Bosons with frustrated hopping on the honeycomb lattice with second neighbours at filling 1/2

Each site of the infinite honeycomb lattice with second neighbours (short bonds to first and long bonds to second neighbours) holds any number of bosons, n = b†b. A site has 3 short bonds and 6 long bonds.
H = Σ_short K_ij + ½ Σ_long K_ij + Σ u_i, with K_ij = b_i†b_j + h.c. and u = 4n(n − 1).
Bound e, the lowest energy per site at mean density ⟨n⟩ = 1/2.

Bounds and percentage ranges are rounded outwards (lower ends down, upper ends up). Gaps and other percentages come from the printed numbers.

Anderson's bound writes H as a sum of overlapping cluster Hamiltonians h, each at least its lowest level. A chemical potential handles the density: replacing u by v = u + 3n shifts e by 1.5. Each h conserves N = Σ n, so small N can be diagonalized (levels at or near the minimum are rounded down, to certified floors). For the tail of large N, h is bounded by a sum of one-site floors, since ±K_ij ≤ n_i + n_j.
A short bond has h = K₁₂ + (1/6)(v₁ + v₂). On |0, 2⟩, |1, 1⟩, |2, 0⟩ it is [7/3, √2, 0; √2, 1, √2; 0, √2, 7/3]. For N = 0…2 the lowest levels are 0, −0.5001, −0.442. For whole n the floor is (2/3)n² − (7/6)n ≥ 0.7n − 1.2 on each end, so h ≥ 0.7N − 2.4, which is at least −0.3 from N = 3 on.
A long bond has 1/2 times the h of a short bond.
So e ≥ −1.5 + 3/2 × (−0.5001) + 3 × (−0.2501) ≥ −3.001.

Trial states bound e from above. The best Gutzwiller product of one-site states that was found has probabilities P(0), P(1), … ≈ 0.515, 0.471, 0.014, <0.001, … with |⟨b⟩| = 0.61; its phases are optimized over a 4-site cell. From its unrounded amplitudes, on-site energy 0.119 and hopping −0.747 give e ≤ −0.628. Products of clusters of 2 sites, holding 1/3 of the short bonds, give −0.668. Those of 3 sites, holding 4/9 of the short bonds and 1/9 of the long bonds, give −0.672. Those of 4 sites, holding 1/2 of the short bonds and 1/4 of the long bonds, give −0.678.

In the table, a cluster's bonds first have equal weights within a class, each with its share of its ends. Then each u, n and bond gets its own weight. The chemical potential is optimized for every entry. Sectors up to the listed N are certified one by one. A 4-clique is four mutually bonded sites. Gaps from the reweighted bounds to −0.678 are relative to T = 0.775, the size of the hopping energy in the cluster product.
clusters | sites | N ≤ | states in the largest sector | e ≥ (equal) | e ≥ (reweighted) | gap | seconds
bonds | 2, 2 | 24 | 25 | −3.001 | −3.001 | 300% | 0.2
pairs of adjacent bonds of one class | 3, 3 | 5 | 21 | −2.680 | −2.679 | 258% | 0.2
triangles | 3, 3, 3 | 6 | 28 | −1.779 | −1.242 | 73% | 0.5
4-cliques | 4 | 8 | 165 | −1.001 | −1.001 | 42% | 0.2

For the 4-cliques, leaving the weights of n or of u unoptimized gives −1.001 or −1.001. With all weights free, also making equivalent sites agree on every P(n) up to n = 4 adds nothing visible. At the reweighted optimum (−1.001) the 4-site cluster has N = 2, and P(n) ≈ 0.500, 0.500, <0.001, … on a site of degree 3, against 0.512, 0.476, 0.012, <0.001, … in the cluster product. Thus −1.001 ≤ e ≤ −0.678, and the Gutzwiller bound is too high by 6.4% to 49% of T.

With the hopping scaled by s, using reweighted 4-cliques:
s | e ≥ | Gutzwiller e ≤ | its largest |⟨b⟩|
1/4 | −0.251 | −0.133 | 0.53
1/2 | −0.501 | −0.282 | 0.56
3/4 | −0.751 | −0.448 | 0.59
5/4 | −1.251 | −0.821 | 0.63
3/2 | −1.501 | −1.023 | 0.64
2 | −2.001 | −1.449 | 0.66
As e is concave in s, the true hopping energy at s = 1 is at least (−2.001 + 0.678)/1 = −1.323 and at most (−0.678 + 0.251)/0.75 < −0.569.